Closed-form bounds for a C₂₂H₁₆ hydrocarbon with four hexagons in the Hubbard model

The molecule is C₂₂H₁₆, with the SMILES c1ccc(-c2ccc(-c3ccc4ccccc4c3)cc2)cc1. Its 22 carbons, numbered in that order, have one π orbital each, and the 25 bonds are 1–2–…–18, 19–20, 21–22, 1–22, 4–21, 5–20, 8–19, 9–18 and 12–17. The Hamiltonian is H = −t Σ hᵢⱼ + U Σ nᵢ↑nᵢ↓, where hᵢⱼ = Σσ (c†ᵢσ cⱼσ + h.c.) hops along a bond. Here t = 1 and U = 12, so energies are in units of t.

We bracket E₀, the lowest energy of this finite lattice model with 22 π electrons, from the bond graph and its spectrum. Working figures are rounded, while bounds come from interval arithmetic.

Bounds are rounded outwards (lower ones down, upper ones up), and working figures to the nearest. Gaps and percentages come from the printed bounds, and a percentage after “at least” is rounded down.

The graph is bipartite, with the 11 atoms 1, 3, 5, 7, 9, 11, 13, 15, 17, 19 and 21 on one sublattice and 11 on the other, so by Lieb's theorem the ground state has spin 0. Its adjacency matrix A has no zero eigenvalues, and the eigenvalues are ±x, where y = x² solves y¹¹ − 25y¹⁰ + 266y⁹ − … − 144 = 0. So x = 2.40027, 2.26296, 2.00647, 1.67620, 1.37887, 1.26048, 1 (three times), 0.71719 and 0.52698. Dropping the repulsion gives E₀ ≥ −2Σx ≥ −30.459.

At half filling the repulsion equals 6Σ(nᵢ − 1)². Give each atom all of its repulsion and half of each hop. Its d neighbours act as one orbital with hopping √d/2, so that star's lowest energy is 3 − √(9 + d). With 16 of degree 2 and six of degree 3, E₀ ≥ −16×0.3167 − 6×0.4642 = −7.8524.

Langer and Mattis's bound splits H − 66 by spin, into two copies of Tσ + 3Σsᵢ(nᵢσ − ½), where Tσ is one spin's hopping and sᵢ = 2nᵢ,−σ − 1 = ±1 is conserved. With s the diagonal matrix of those signs, each is at least −½tr√(A² + 9 − 3(As + sA)). Changing sign on one sublattice reverses only the last term, so by concavity it can be dropped:
E₀ ≥ 66 − tr√(A² + 9) ≈ 66 − 2(3.84204 + 3.75779 + 3.60914 + 3.43652 + 3.30171 + 3.25405 + 3×3.16228 + 3.08454 + 3.04593) = −7.63712, and the certified bound is E₀ ≥ −7.638.

Counting closed walks avoids the eigenvalues. From tr A² = 50, Jensen's inequality gives E₀ ≥ 66 − 22√(25/11 + 9) ≥ −7.865. The graph has 25 bonds, 34 two-bond paths, 46 three-bond paths, six three-armed stars and four 6-cycles, so tr A⁴ = 2×25 + 4×34 = 186 and tr A⁶ = 2×25 + 12×34 + 6×46 + 12×6 + 12×4 = 854. The Gauss rule with these moments of y = x² has nodes at the roots of 199y² − 1186y + 1013, 1.0333 and 4.9265, with weights 14.9961 and 7.0039. It can only overestimate √(y + 9), whose fourth derivative is negative, so E₀ ≥ −7.639, which recovers 99.6% of the 0.227 that Jensen lost.

For upper bounds, let the two spins fill the negative levels of −A with opposite staggered potentials ±Δ. At Δ = 5.8, with ω = √(x² + Δ²), each eigenvalue ±x contributes −x²/ω to the hopping energy and Δ/ω to the total staggered moment.

x | eigenvalues | ω | x²/ω | Δ/ω
2.40027 | 2 | 6.27705 | 0.91783 | 0.92400
2.26296 | 2 | 6.22583 | 0.82254 | 0.93160
2.00647 | 2 | 6.13726 | 0.65598 | 0.94505
1.67620 | 2 | 6.03735 | 0.46538 | 0.96069
1.37887 | 2 | 5.96165 | 0.31892 | 0.97289
1.26048 | 2 | 5.93539 | 0.26768 | 0.97719
1.00000 | 6 | 5.88558 | 0.16991 | 0.98546
0.71719 | 2 | 5.84417 | 0.08801 | 0.99244
0.52698 | 2 | 5.82389 | 0.04768 | 0.99590

The hopping energy is −8.18750, and the moment per atom is m = 0.968740. Each atom's double occupancy is (1 − mᵢ²)/4, and uneven moments only lower the total, so this spin-density wave's repulsion is at most 66(1 − m²) ≈ 4.06183, and E₀ ≤ −4.125.

A product of singlets puts the six-electron ground state on the hexagons {1, 2, 3, 4, 21, 22}, {5, 6, 7, 8, 19, 20} and {9, 10, 11, 12, 17, 18} (at most −1.3998 each) and the two-electron one on 13–14 and 15–16 (6 − √40 = −0.3246 each). The other five bonds average to zero, so E₀ ≤ −4.848.

With the product of singlets, −7.638 ≤ E₀ ≤ −4.848, a gap of 58% of that state's binding energy from separate atoms. A matrix-product state of bond dimension 200 reaches −5.477, so at least 22% of that gap is on the upper side. Redoing the closed-form constructions at other U, with Δ retuned (to 0, the free determinant, for U ≤ 2), gives:

U | E₀ ≥ | ≤ spin-density wave | ≤ product of singlets | gap to the best of these
0.5 | −27.861 | −27.708 | −25.356 | 0.55%
1 | −25.557 | −24.958 | −22.926 | 2.4%
2 | −21.728 | −19.458 | −18.700 | 12%
4 | −16.368 | −11.540 | −12.662 | 29%
8 | −10.563 | −6.114 | −7.088 | 49%
16 | −5.931 | −3.107 | −3.673 | 61%